Band minimum with Rashba spin–orbit coupling and a Zeeman term, in a hexagonal lattice with plane group p3m1

A spin-½ particle in the infinite plane has H = p² + 0.6 p₁σy − 0.6 p₂σx + 0.2 σz + V, where p₁ and p₂ are the components of −i∇ along ∇x and across it (on the side of ∇y), and

V = 0.1 C₁ − 0.2 C₂ − 0.05 C₃ + 0.1 C₄
C₁ = cos x + cos y + cos(x − y)
C₂ = sin x − sin y − sin(x − y)
C₃ = cos(2x − y) + cos(x − 2y) + cos(x + y)
C₄ = cos 2x + cos 2y + cos(2x − 2y)

The coordinates are the phases bᵢ·r of the cell's reciprocal basis, so ∇² = ∂x² + ∂x∂y + ∂y², with energies in units of ħ²b₁²/2m. Reciprocal vectors G = (h, j) have integer entries, and |G|² = h² + hj + j². Bound its least energy E₁ over all Bloch vectors.

Bounds are rounded outwards (lower ones down, upper ones up), and squared distances are rounded up. Percentages come from the printed numbers.

Term by term V ≥ −(0.1×3 + 0.2×3 + 0.05×3 + 0.1×3) = −1.35, and subdividing the cell proves V ≥ v = −0.97. First bound E₀, the least energy of p² + V, whose eigenfunction is positive and so fully symmetric.

function | t = p² | mean square
f₁ = 1 | 0 | 1
f₂ = cos x + cos y + cos(x − y) | 1 | 3/2
f₃ = sin x − sin y − sin(x − y) | 1 | 3/2
f₄ = cos(2x − y) + cos(x − 2y) + cos(x + y) | 3 | 3/2
f₅ = cos 2x + cos 2y + cos(2x − 2y) | 4 | 3/2
f₆ = sin 2x − sin 2y − sin(2x − 2y) | 4 | 3/2
f₇ = sin(3x − 2y) − sin(3x − y) + sin(2x − 3y) − sin(2x + y) − sin(x − 3y) + sin(x + 2y) | 7 | 3
f₈ = sin 3x − sin 3y − sin(3x − 3y) | 9 | 3/2

C₁f₁ = f₂
C₂f₁ = f₃
C₃f₁ = f₄
C₄f₁ = f₅
Vf₁ = 0.1 f₂ − 0.2 f₃ − 0.05 f₄ + 0.1 f₅
C₁f₃ = −f₃ + (1/2) f₆
C₂f₃ = (3/2) f₁ − f₂ + f₄ − (1/2) f₅
C₃f₃ = f₃ − f₆ − (1/2) f₇
C₄f₃ = −(1/2) f₃ + (1/2) f₇ + (1/2) f₈
Vf₃ = −0.3 f₁ + 0.2 f₂ − 0.2 f₃ − 0.2 f₄ + 0.1 f₅ + 0.1 f₆ + 0.075 f₇ + 0.05 f₈

Orthogonal to f₁ and f₃, p² + V ≥ t + v ≥ 1 − 0.97 = 0.03. So E = −0.218 is a lower bound if the Schur complement of p² + V − E on f₁ and f₃ is nonnegative. Each other function lowers that by at most the product of its couplings over t + v − E, which leaves [[a, b], [b, c]], with
a = 0.218 − 0.015/0.248 − 0.00375/2.248 − 0.015/3.248 ≥ 0.1512
c = 1.527 − 0.06/0.248 − 0.06/2.248 − 0.03/3.248 − 0.016875/6.248 − 0.00375/8.248 ≥ 1.2459
|b| = |−0.3 − 0.03/0.248 − 0.015/2.248 − 0.015/3.248| ≤ 0.4323
As a > 0 and ac ≥ b², E₀ ≥ −0.218. From above, f₁ + u f₃ has energy (−0.6 u + 1.2 u²)/(1 + 1.5 u²), and u = 0.23 gives E₀ ≤ −0.069. More functions give −0.1080 ≤ E₀ ≤ −0.1079.

Without V the least energy is min [p² − √(0.36 p² + 0.04)] = −0.2, so E₁ ≥ −1.170. Multiplying the minimizing spinor plane wave by that eigenfunction gives E₁ ≤ E₀ − 0.2 ≤ −0.307. Completing squares, H = (p₁ + 0.3σy)² + (p₂ − 0.3σx)² − 0.18 + 0.2σz + V. A gauge field, even a matrix one, can't bring the kinetic energy below that of the spinor's modulus, so this diamagnetic inequality gives E₁ ≥ E₀ − 0.18 − 0.2 ≥ −0.488. Or give a share s of p² to the spin terms and the rest to V, and add the two parts' least energies. These rows include the best of s = 0.1, 0.2, …, 0.9:

s | spin part ≥ | lattice part ≥ | E₁ ≥
0.2 | −0.473 | −0.142 | −0.615
0.4 | −0.270 | −0.197 | −0.467
0.6 | −0.217 | −0.291 | −0.508

V's symmetries, with the spin turned to match and time reversed for each reflection, leave 1/6 of the zone, a triangle with corners Γ = (0, 0), K′ = (2/3, −1/3) and K = (1/3, 1/3). Keep 74 spinor waves, and use H ≥ p² − 0.6 |p| − 1.17 on the rest, with |p| ≥ |G| − max |k|, in a Schur complement at energy 0.4, to get a lower matrix. Cut the domain into cells, and let μ be the lower matrix's least eigenvalue at k, which is at most the lowest band there. For any point c, μ − |k − c|² is concave in k, so its least value at the corners bounds the whole cell. With rounded entries, eight triangles give E₁ ≥ −0.365:

corners | μ there | c | squared distance to c | least difference
Γ, (1/6, −1/12), (1/12, 1/12) | −0.350, −0.349, −0.349 | (0.08, 0) | 0.007, 0.008, 0.008 | −0.357
(1/12, 1/12), (1/6, −1/12), (1/6, 1/6) | −0.349, −0.349, −0.343 | (0.17, 0.03) | 0.006, 0.014, 0.019 | −0.363
(1/6, −1/12), (1/3, −1/6), (1/6, 1/6) | −0.349, −0.342, −0.343 | (0.22, 0) | 0.015, 0.022, 0.022 | −0.365
(1/6, 1/6), (1/3, −1/6), (1/3, 1/12) | −0.343, −0.342, −0.336 | (0.25, 0) | 0.021, 0.021, 0.021 | −0.364
(1/6, 1/6), (1/3, 1/12), K | −0.343, −0.336, −0.329 | (0.24, 0.24) | 0.017, 0.019, 0.027 | −0.360
(1/3, −1/6), (1/2, 0), (1/3, 1/12) | −0.342, −0.332, −0.336 | (0.4, −0.09) | 0.016, 0.028, 0.023 | −0.360
(1/3, −1/6), K′, (1/2, 0) | −0.342, −0.327, −0.332 | (0.47, −0.16) | 0.020, 0.035, 0.032 | −0.364
(1/3, 1/12), (1/2, 0), K | −0.336, −0.332, −0.329 | (0.4, 0.16) | 0.016, 0.020, 0.023 | −0.352

Ritz's value at Γ gives E₁ ≤ −0.349495. The slack is the distance to the best upper bound, as a share of E₀ − E₁ ≈ 0.242. Now bisect the worst cell repeatedly, each half keeping its parent's bound if that is better. Here the corner values and distances aren't rounded.

method | E₁ ≥ | slack | time
diamagnetic | −0.488 | 57% | –
sharing, s = 0.4 | −0.467 | 49% | –
one triangle | −0.447 | 40% | 5 ms
eight triangles | −0.364 | 6.0% | 42 ms
30 triangles | −0.3511 | 0.66% | 0.2 s
120 triangles | −0.349526 | 0.013% | 0.7 s

So −0.349526 ≤ E₁ ≤ −0.349495. The spin terms gain between 1.20 and 1.21 times what they do without V. At other couplings:

spin–orbit terms times | E₀ − E₁ | without V | a near-best k
0.5 | [0.208, 0.209] | 0.200 | (0, 0)
1 | [0.241, 0.242] | 0.200 | (0, 0)
1.5 | [0.369, 0.370] | 0.252 | (0.33, 0.33)